A one-dimensional cluster A₂B₂ with contact forces

The real line holds two bosons A of mass 1 and two bosons B of mass 1. H = Σpᵢ²/2mᵢ + Σgᵢⱼδ(xᵢ − xⱼ) over six pairs (ħ = 1), where g(AA) = −3, g(AB) = −1 and g(BB) = −2. Is A₂B₂ stable, and where is the bottom E of its spectrum?

Decimal bounds, including those on the margin of stability, are rounded outwards (lower ones down, upper ones up). Percentages come from the printed bounds.

A pair of reduced mass μ has the cusp exp(−κ|x|), with κ = −μg: κ(AA) = 3 × 1/2 = 3/2, κ(AB) = 1 × 1/2 = 1/2 and κ(BB) = 2 × 1/2 = 1. So A₂ is bound at −½ × 3/2 × 3 = −9/4, AB is bound at −½ × 1/2 × 1 = −1/4 and B₂ is bound at −½ × 1 × 2 = −1.

Hall–Post: the internal kinetic energy is the sum of the pairs' relative ones with weights (mᵢ + mⱼ)/4, and each weight divides that pair's energy. That gives E ≥ −(9/4)/(1/2) − 4 × (1/4)/(1/2) − 1/(1/2) = −17/2 = −8.5000.

Barta: E is at least the least Hψ/ψ of any positive ψ. The product ψ of the six cusps cancels every δ, and decays in each gap at the rate a = Σκ of the pairs spanning it. With vᵢ = −∂ᵢ ln ψ/mᵢ, the four orderings up to reflection have
ordering | a | v | Hψ/ψ = −Σ½mv² | probability
AABB | 5/2, 2, 2 | −5/2, 1/2, 0, 2 | −25/8 − 1/8 − 2 = −21/4 | 70/151
ABAB | 5/2, 7/2, 2 | −5/2, −1, 3/2, 2 | −25/8 − 1/2 − 9/8 − 2 = −27/4 | 40/151
ABBA | 5/2, 7/2, 5/2 | −5/2, −1, 1, 5/2 | −25/8 − 1/2 − 1/2 − 25/8 = −29/4 | 16/151
BAAB | 2, 7/2, 2 | −2, −3/2, 3/2, 2 | −2 − 9/8 − 9/8 − 2 = −25/4 | 25/151
The least value, in ABBA, proves E ≥ −29/4 = −7.2500. The probabilities go as 1/Πa, halved for ABBA and BAAB with no separate mirror image, and averaging gives E ≤ −3639/604 ≤ −6.0248.

The v need not be a gradient. Squaring ∂ᵢ + mᵢvᵢ proves E ≥ −max Σ½mv² whenever the separation speeds of two neighbours, before and after their exchange, add up to at least −2g: 6 for AA, 2 for AB and 4 for BB. The optimum rounds to this, with v reversed and negated in mirror images.
ordering | v | Σ½mv²
AABB | −2.69, 0.31, 0.19, 2.19 | 6.0822
ABAB | −2.4, −0.86, 1.26, 2.01 | 6.06365
ABBA | −2.25, −1, 1, 2.25 | 6.0625
BAAB | −1.96, −1.5, 1.5, 1.96 | 6.0916
In AABB, for instance, AA has 2 × 3 = 6, AB has −0.12 + 2.12 = 2 with ABAB and BB has 2 × 2 = 4. Hence E ≥ −6.0916.

For an upper bound, let the rate in a gap depend freely on the two groups that it separates: a = 2.5 for A–AB₂, 2.1 for B–A₂B, 2.2 for A₂–B₂ and 3.4 for AB–AB.
ordering | probability | v | Σ½mv² | contacts Σga
AABB | 0.4340 | −2.5, 0.3, 0.1, 2.1 | 5.380 | −7.5 − 2.2 − 4.2 = −13.9
ABAB | 0.2808 | −2.5, −0.9, 1.3, 2.1 | 6.580 | −2.5 − 3.4 − 2.1 = −8
ABBA | 0.1180 | −2.5, −0.9, 0.9, 2.5 | 7.060 | −2.5 − 6.8 − 2.5 = −11.8
BAAB | 0.1672 | −2.1, −1.3, 1.3, 2.1 | 6.100 | −2.1 − 10.2 − 2.1 = −14.4
The unrounded entries give E ≤ −6.0433, and sums of 3, 8 and 24 such functions, with identical particles told apart and then symmetrized, give −6.0526, −6.0606 and −6.0622 (0.72 s).

Against E ≤ −6.0622, relative gaps are 40% for Hall–Post, 20% for Barta and 0.23% for the unrounded v, whose bound is −6.0760 (7 ms). Uncertified, the optimum's multipliers (and the trial state) give probability 0.400 (0.417) to AABB, 0.291 (0.282) to ABAB and 0.179 (0.178) to BAAB, the trial state's three likeliest orderings, while ⟨δ⟩ is 1.69 (1.69) for AA, 1.12 (1.12) for AB and 1.30 (1.29) for BB.

The same bound on the fragments gives thresholds of −13/4 for A₂ + B₂, at least −3.2198 for B + A₂B, at least −1.8832 for A + AB₂ and −1/2 for AB + AB. So A₂B₂ is stable, by at least 2.8122 and at most 2.8260, against A₂ + B₂.